Ground state of a quantum tree with four Dirichlet ends

The wires are AB, AC, AD, DE, DF, EH, FI, GJ, IL, BO, EO, GO of length 1; FG, IK, BO of length 2. On each, the Hamiltonian is −d²/dx². At an end marked O, ψ = 0. At the vertices A to L, ψ is continuous and its outgoing slopes add up to zero. Bound the lowest level λ₁.

Bounds are rounded outwards (lower ones down, upper ones up), and the tabulated energies are rounded up. Gaps come from the printed bounds.

The total length is 18, and cutting AC, EH, FI, GJ, IK or IL would isolate a part from O, so rearrangement onto an interval with one free end gives λ₁ ≥ π²/1296 ≥ 0.00761.

The torsion function w solves −w″ = 1. Its vertex values, named after the vertices, obey Σ(own − neighbour's)/ℓ = Σℓ/2, summed over a vertex's wires, of lengths ℓ:

6A − 2B − 2C − 2D = 3
−2A + 5B = 4
−2A + 2C = 1
−2A + 6D − 2E − 2F = 3
−2D + 6E − 2H = 3
−2D + 5F − G − 2I = 4
−F + 5G − 2J = 4
−2E + 2H = 1
−2F + 5I − K − 2L = 4
−2G + 2J = 1
−I + K = 2
−2I + 2L = 1

So (A, B, C, D, E, F, G, H, I, J, K, L) = (27, 14, 29, 32, 20, 43, 21, 22, 57, 23, 65, 59)/4.

wire | ℓ | w, with x from the first end | maximum | ∫w | ∫w²
AB | 1 | 27/4 − 11x/4 − x²/2 | 27/4 at A | 125/24 | 28.01
AC | 1 | 27/4 + x − x²/2 | 29/4 at C | 85/12 | 50.20
AD | 1 | 27/4 + 7x/4 − x²/2 | 8 at D | 179/24 | 55.76
DE | 1 | 8 − 5x/2 − x²/2 | 8 at D | 79/12 | 44.09
DF | 1 | 8 + 13x/4 − x²/2 | 43/4 at F | 227/24 | 90.09
EH | 1 | 5 + x − x²/2 | 11/2 at H | 16/3 | 28.47
FG | 2 | 43/4 − 7x/4 − x²/2 | 43/4 at F | 50/3 | 143.98
FI | 1 | 43/4 + 4x − x²/2 | 57/4 at I | 151/12 | 159.36
GJ | 1 | 21/4 + x − x²/2 | 23/4 at J | 67/12 | 31.20
IK | 2 | 57/4 + 2x − x²/2 | 65/4 at K | 187/6 | 486.39
IL | 1 | 57/4 + x − x²/2 | 59/4 at L | 175/12 | 212.70
BO | 2 | 7/2 − 3x/4 − x²/2 | 7/2 at B | 25/6 | 10.77
BO | 1 | 7/2 − 3x − x²/2 | 7/2 at B | 11/6 | 4.38
EO | 1 | 5 − 9x/2 − x²/2 | 5 at E | 31/12 | 8.76
GO | 1 | 21/4 − 19x/4 − x²/2 | 21/4 at G | 65/24 | 9.63

For a positive function, the least value of −w″/w is a lower bound (Barta), so λ₁ ≥ 1/max w ≥ 0.06153. As a trial state, w gives λ₁ ≤ ∫w/∫w² ≈ 133.00/1363.8, at most 0.09753.

Grounding one more vertex (ψ = 0 there) gives a lowest level of at most λ₂. The new torsion function peaks at 187/14 for A, 76/5 for B, 14.72 for C, 41/4 for D, 13.94 for E, 11/2 for F, 13.53 for G, 15.19 for H, 83/18 for I, 194/13 for J, 209/34 for K and 157/26 for L. With I grounded it has A = 37/9, B = 22/9, C = 83/18, D = 34/9, E = 26/9, F = 17/6, G = 47/18, H = 61/18, J = 28/9, K = 2, L = 1/2 and peaks at C, so Barta gives λ₂ ≥ 0.216.

The energy of w is 133.00/1363.8 ≈ 0.09752, and its variance is 18/1363.8 − 0.09752² ≈ 0.003688. Temple's bound is 0.09752 − 0.003688/(0.216 − 0.09752), so λ₁ ≥ 0.06639, above Barta's 0.06153. Each further step solves −v″ = w and replaces w by v. The table gives its energy and variance, and Temple's bound both with λ₂ ≥ 0.216 and with λ₂ ≥ 0.348, which an exact count of levels proves.

step | upper | variance | lower, with 0.216 | with 0.348 | smaller gap/upper | time so far
1 | 0.09753 | 0.003688 | 0.06639 | 0.08280 | 15% | <1 ms
2 | 0.09005 | 0.000129 | 0.08902 | 0.08954 | 0.57% | 2 ms
3 | 0.0895945 | 8.2×10⁻⁶ | 0.089529 | 0.089562 | 0.036% | 5 ms
4 | 0.08956482 | 5.4×10⁻⁷ | 0.0895605 | 0.0895627 | 0.0024% | 7 ms